Temple and Lehmann bounds for a flat-bottomed well in the s wave

In the continuum in three dimensions, H = −∇² + V(r) (ħ = 1, mass ½), with V(r) = −200e^(−r⁴). Bound the lowest level E with ℓ = 0, using N-term polynomials in r times r e^(−4r) or in r² times r e^(−5r²) as reduced radial functions. Errors are relative to the binding energy.

Bounds are rounded outwards (lower ones down, upper ones up), and Temple's parameter ρ is rounded down. Errors and the gap come from the printed numbers; errors marked "under" are worst cases, rounded up.

Temple's bound, E ≥ ⟨H⟩ − σ²/(ρ − ⟨H⟩) with σ² = ⟨H²⟩ − ⟨H⟩², follows from (H − E)(H − ρ) ≥ 0. It needs a ρ above ⟨H⟩ and no higher than the rest of this sector's spectrum. Interval arithmetic shows V ≥ −1.36 − 219.557304 sech²(0.81r). That Pöschl–Teller potential, a constant plus α²s(s − 1)/sinh²(αr) − α²b(b + 1) sech²(αr) with α = 0.81, s = 1 and b = 17.8, adds −α²(b − s − 2n)² to that constant for n nodes. It therefore has its second level at −1.36 − (0.81·14.8)² ≈ −145.07, so take ρ = −146. For reference, node counting gives −178.249665 < E < −178.249664. The tables give the N-term Ritz upper bound, that state's variance and Temple bound, and Lehmann's lower bound. Brackets give errors from the middle of the node count's interval.

For u = r e^(−4r), Hu/u = 8/r − 16 − 200e^(−r⁴). ⟨1/r⟩ = 4 and ⟨e^(−r⁴)⟩ ≈ 0.937103, so ⟨H⟩ ≈ −171.421. The square is 64/r² − 256/r + 256 − 3200e^(−r⁴)/r + 6400e^(−r⁴) + 40000e^(−2r⁴), so ⟨H²⟩ ≈ 2048 − 1024 + 256 − 12500 + 5997 + 35812 ≈ 30589 and σ² ≈ 1204. Temple subtracts 1204/25.42 ≈ 47.36.
With u normalized and ru added, the matrices of 1, H and H² are S ≈ [[1, 0.375], [0.375, 0.1875]], H ≈ [[−171.421, −63.4012], [−63.4012, −28.3289]] and G ≈ [[30589, 10975.3], [10975.3, 4717.52]]. From the unrounded entries, Ritz's equation is λ² + 275.613λ + 17844.1 ≈ 0. Lehmann's bound, the best Temple bound in the span, is the root below ρ of det(G − ρH − λ(H − ρS)), here λ² + 190.745λ − 5535.93 ≈ 0.
N | Ritz | its σ² | its Temple bound | Lehmann
1 | −171.4 (3.8%) | 1200 | −219 (23%) | −219 (23%)
2 | −171.6 (3.7%) | 1345 | −225 (26%) | −217 (22%)
3 | −176.1 (1.2%) | 256 | −184.7 (3.6%) | −183.9 (3.2%)
4 | −177.60 (0.36%) | 285 | −186.7 (4.7%) | −180.8 (1.4%)
6 | −177.94 (0.17%) | 60.7 | −179.9 (0.93%) | −179.25 (0.56%)
8 | −178.173 (0.043%) | 74.0 | −180.5 (1.3%) | −178.70 (0.25%)
At N = 8 (0.9 s), the Ritz state's innermost 1% of probability carries 80% of σ², and its outermost 1% carries 5%.

For u = r e^(−5r²), Hu/u = 30 − 100r² − 200e^(−r⁴). ⟨r²⟩ = 3/20 = 0.15 and ⟨e^(−r⁴)⟩ ≈ 0.965148217, so ⟨H⟩ ≈ −178.029643. The square is 900 − 6000r² + 10000r⁴ − 12000e^(−r⁴) + 40000e^(−2r⁴) + 40000r²e^(−r⁴), so ⟨H²⟩ ≈ 900.0000 − 900.0000 + 375.0000 − 11581.7786 + 37385.9391 + 5531.1383 ≈ 31710.299 and σ² ≈ 15.745. Temple subtracts 15.745/32.030 ≈ 0.4916.
Adding r²u gives S ≈ [[1, 0.15], [0.15, 0.0375]], H ≈ [[−178.03, −26.9057], [−26.9057, −6.08128]] and G ≈ [[31710.3, 4821.4], [4821.4, 1004.7]]. From the unrounded entries, Ritz's equation is λ² + 312.3787λ + 23915.41 ≈ 0. Lehmann's is λ² + 307.3853λ + 23005.01 ≈ 0.
N | Ritz | its σ² | its Temple bound | Lehmann
1 | −178.029 (0.12%) | 15.74 | −178.53 (0.16%) | −178.53 (0.16%)
2 | −178.09 (0.090%) | 14.3 | −178.54 (0.16%) | −178.53 (0.16%)
3 | −178.2387 (0.0062%) | 1.57 | −178.288 (0.022%) | −178.286 (0.020%)
4 | −178.24920 (0.00026%) | 0.0954 | −178.2522 (0.0014%) | −178.2522 (0.0014%)
6 | −178.249593 (0.000040%) | 0.0177 | −178.25015 (0.00027%) | −178.25014 (0.00027%)
8 | −178.24966342 (under 9×10⁻⁷%) | 0.000287 | −178.2496724 (4.4×10⁻⁶%) | −178.2496723 (4.4×10⁻⁶%)
At N = 8 (0.9 s), the Ritz state's innermost 1% of probability carries 8% of σ², and its outermost 1% carries 31%. The node count's ρ = −135.2 would take Lehmann's bound to −178.2496700 (3.1×10⁻⁶%).

With ρ = −146, the tables give at best −178.2496723 ≤ E ≤ −178.24966342, a gap of 5.0×10⁻⁶%.